Temple and Schur bounds for Cu₃Ni as a three-armed star

Sites 1, 3, 4 are Cu²⁺ (s = 1/2); site 2 is Ni²⁺ (s = 1). H = Σ J Sᵢ·Sⱼ over 3 bonds (model values, cm⁻¹):
J = 60 on 1–2
J = 12 on 1–4
J = 10 on 1–3
Bound E(S), the lowest energy of total spin S, and find the ground state's spin.

Bounds are rounded outwards (lower ones down, upper ones up), and the squared elements w and the terms of Schur's sum are rounded up. Errors and differences come from the printed numbers.

With S(…) summing spins, H is H₀ = 60 S₁·S₂ plus V = 10 S₁·S₃ + 12 S₁·S₄. If S(1,2) and S(1,2,4) have spins a and b, H₀ has Kambe's levels ε = 30 a(a+1) − 82.5. Piece by piece,
  10 S₁·S(3,4) ≥ −10×(1/2)×(1 + 1) = −10
  2 S₁·S₄ ≥ −2×(1/2)×(1/2 + 1) = −1.5
Pairs in several pieces get their full J: 10 + 2 = 12 on 1–4. So V ≥ −10 − 1.5 = −11.5.

By Weyl, a sector's nth level is at least its nth ε − 11.5; ρ is this bound for n = 2. Its first Kambe state has ⟨H⟩ = η ≥ E, where each bond of V adds J × projection factors × the dot product of the groups it joins. V's squared elements w to other states follow from 6j symbols, and only nonzero ones are listed. Temple gives E ≥ η − Σw/(ρ − η) if η < ρ. The Schur complement gives E ≥ L if L < ρ and Σ w/(ε − 11.5 − L) ≤ η − L.

S = 3/2, 3 multiplets: (a, b) = (1/2, 1) at ε = −60, (3/2, 1) at 30, (3/2, 2) at 30.
  η = −60 + 10×(−1/6)×(1/2) + 12×(−1/3)×(1/4) = −371/6, between −61.8334 and −61.8333, and ρ = 18.5.
  To (3/2, 1) at 30: w = (10 + 4×12)²×1/72 < 46.73
  To (3/2, 2) at 30: w = 10²×5/24 < 20.84
  Temple: E ≥ −61.8334 − 67.57/80.3333 ≥ −62.675.
  Schur: L = −62.666 works, as 46.73/81.166 + 20.84/81.166 ≤ 0.5758 + 0.2568 = 0.8326 ≤ 0.8326.

S = 1/2, 3 multiplets: (a, b) = (1/2, 0) at ε = −60, (1/2, 1) at −60, (3/2, 1) at 30.
  η = −60 + 0 + 12×(−1/3)×(−3/4) = −57. The lowest ε is degenerate, so Weyl's E ≥ −71.5 stands.

Diagonalization certifies −62.5937 ≤ E(3/2) ≤ −62.5936. Errors from that upper end, relative to η − E ≈ −61.8333 + 62.5936 = 0.7603, with Schur and Ritz keeping the lowest Kambe states exactly:
  Weyl: ≥ −71.5 (1171%)
  Temple: ≥ −62.675 (11%)
  1 state: ≥ −62.666 (9.5%), ≤ −61.8333 (100%)

For other spins Weyl gives E(5/2) ≥ 18.5 from (3/2, 2). That leaves S = 1/2 and 3/2 open. With every sector diagonalized, E(3/2) ≤ −62.5936 and any other spin has E ≥ −60.0427, so 3/2 is lowest, by at least 2.5509 cm⁻¹.